Sharing the field among bonds: the XYZ model in a field on a triangle

Each site has a spin ½ with Pauli matrices X, Y, Z, and a string is a product of these. Enclose the lowest eigenvalue E₀ of
  (a) H = −3X₁X₂ + Z₁Z₂ − 3X₁X₃ + Z₁Z₃ − 3X₂X₃ + Z₂Z₃ − 4Z₁ − 4Z₂ − 4Z₃
  (b) H = −5X₁X₂ − Y₁Y₂ − 5X₁X₃ − Y₁Y₃ − 5X₂X₃ − Y₂Y₃ − 8Z₁ − 8Z₂ − 8Z₃
  (c) H = −3X₁X₂ + Y₁Y₂ − 3X₁X₃ + Y₁Y₃ − 2X₂X₃ − Z₂Z₃ − 2Z₁ − 2Z₂ − 8Z₃
  (d) H = −5X₁X₂ + Z₁Z₂ − 4X₁X₃ − 4X₂X₃ − Y₂Y₃ + Z₂Z₃ − 2Z₁ − 3Z₂ − 8Z₃

Bounds are rounded outwards (lower ones down, upper ones up). Percentages come from the rounded numbers as printed.

(a) Giving each term its own lowest eigenvalue, E₀ ≥ −24. On one bond, ZZ = q = ±1 is conserved, so YY = −qXX and the second Z is q times the first. That leaves two anticommuting strings, so xXX + yYY + zZZ with fields −b and −b′ has the lowest level qz − √((x − qy)² + (b + qb′)²), listed below for q = 1 and then −1. Each site's field may be divided among its bonds so as to raise the total. Split H into the left sides of
  −3X₁X₂ + Z₁Z₂ − 2Z₁ − 2Z₂ ≥ min(1 − √(3² + 4²), −1 − √(3² + 0²)) = −4
  −3X₁X₃ + Z₁Z₃ − 2Z₁ − 2Z₃ ≥ −4
  −3X₂X₃ + Z₂Z₃ − 2Z₂ − 2Z₃ ≥ −4
So E₀ ≥ −12.

Both values of q tie on every bond, as these fields are tuned to make a product state exact. With ⟨Z⟩ = 1/2 and ⟨X⟩ = √3/2 on every site, ⟨H⟩ = −9·(3/4) + 3·(1/4) − 12·(1/2) = −12. The bounds meet, so E₀ = −12.

(b) Term by term, E₀ ≥ −42. Split H into the left sides of
  −5X₁X₂ − Y₁Y₂ − 4Z₁ − 4Z₂ ≥ min(−√(4² + 8²), −√(6² + 0²)) = −4√5
  −5X₁X₃ − Y₁Y₃ − 4Z₁ − 4Z₃ ≥ −4√5
  −5X₂X₃ − Y₂Y₃ − 4Z₂ − 4Z₃ ≥ −4√5
So E₀ ≥ −12√5 ≥ −26.8329.

For an upper bound, take the state (unnormalized, with Z = 1 on ↑):
  5|↑↑↑⟩ + |↑↓↓⟩ + |↓↑↓⟩ + |↓↓↑⟩ on sites 1, 2 and 3, with ⟨Z₁⟩ = ⟨Z₂⟩ = ⟨Z₃⟩ = 6/7, ⟨X₁X₂⟩ = ⟨X₁X₃⟩ = ⟨X₂X₃⟩ = 3/7, ⟨Y₁Y₂⟩ = ⟨Y₁Y₃⟩ = ⟨Y₂Y₃⟩ = −2/7
This gives ⟨H⟩ = −5·(3/7) + 2/7 − 5·(3/7) + 2/7 − 5·(3/7) + 2/7 − 8·(6/7) − 8·(6/7) − 8·(6/7) = −183/7 ≤ −26.1428.

Hence −26.8329 ≤ E₀ ≤ −26.1428, a gap of 2.6% of the trial energy's depth below the spectrum's mean (at 0). Numerically (uncertified) E₀ ≈ −26.1655, so the lower bound has 97% of the slack.

(c) Term by term, E₀ ≥ −23. Split H into the left sides of
  −3X₁X₂ + Y₁Y₂ − (3/2)Z₁ − 3Z₂ ≥ min(−√(4² + (9/2)²), −√(2² + (3/2)²)) = −√145/2
  −3X₁X₃ + Y₁Y₃ − (1/2)Z₁ − (9/2)Z₃ ≥ min(−√(4² + 5²), −√(2² + 4²)) = −√41
  −2X₂X₃ − Z₂Z₃ + Z₂ − (7/2)Z₃ ≥ min(−1 − √(2² + (5/2)²), 1 − √(2² + (9/2)²)) = −1 − √41/2
So E₀ ≥ −1 − 3√41/2 − √145/2 ≥ −16.6255.

For an upper bound, take the state:
  5|↑↑↑⟩ + |↑↓↓⟩ + |↓↑↓⟩ + 2|↓↓↑⟩ on sites 1, 2 and 3, with ⟨Z₁⟩ = ⟨Z₂⟩ = ⟨Z₂Z₃⟩ = 21/31, ⟨Z₃⟩ = 27/31, ⟨X₁X₂⟩ = 22/31, ⟨X₁X₃⟩ = ⟨X₂X₃⟩ = 14/31, ⟨Y₁Y₂⟩ = −18/31, ⟨Y₁Y₃⟩ = −6/31
This gives ⟨H⟩ = −3·(22/31) − 18/31 − 3·(14/31) − 6/31 − 2·(14/31) − 21/31 − 2·(21/31) − 2·(21/31) − 8·(27/31) = −481/31 ≤ −15.5161.

Hence −16.6255 ≤ E₀ ≤ −15.5161, a gap of 7.1% of the trial energy's depth below the spectrum's mean (at 0). Numerically E₀ ≈ −15.5865, so the lower bound has 94% of the slack.

(d) Term by term, E₀ ≥ −29. Split H into the left sides of
  −5X₁X₂ + Z₁Z₂ − 2Z₁ − Z₂ ≥ min(1 − √(5² + 3²), −1 − √(5² + 1²)) = −1 − √26
  −4X₁X₃ − (5/2)Z₃ ≥ min(−√(4² + (5/2)²), −√(4² + (5/2)²)) = −√89/2
  −4X₂X₃ − Y₂Y₃ + Z₂Z₃ − 2Z₂ − (11/2)Z₃ ≥ min(1 − √(3² + (15/2)²), −1 − √(5² + (7/2)²)) = −1 − √149/2
So E₀ ≥ −2 − √26 − √89/2 − √149/2 ≥ −17.9193.

For an upper bound, take the state:
  2|↑↑↓⟩ + 4|↑↓↑⟩ + 4|↓↑↑⟩ + |↓↓↓⟩ on sites 1, 2 and 3, with ⟨Z₁⟩ = ⟨Z₂⟩ = 3/37, ⟨Z₃⟩ = 27/37, ⟨X₁X₂⟩ = 36/37, ⟨X₁X₃⟩ = ⟨X₂X₃⟩ = 24/37, ⟨Z₁Z₂⟩ = −27/37, ⟨Y₂Y₃⟩ = 8/37, ⟨Z₂Z₃⟩ = −3/37
This gives ⟨H⟩ = −5·(36/37) − 27/37 − 4·(24/37) − 4·(24/37) − 8/37 − 3/37 − 2·(3/37) − 3·(3/37) − 8·(27/37) = −641/37 ≤ −17.3243.

Hence −17.9193 ≤ E₀ ≤ −17.3243, a gap of 3.4% of the trial energy's depth below the spectrum's mean (at 0). Numerically E₀ ≈ −17.3633, so the lower bound has 93% of the slack.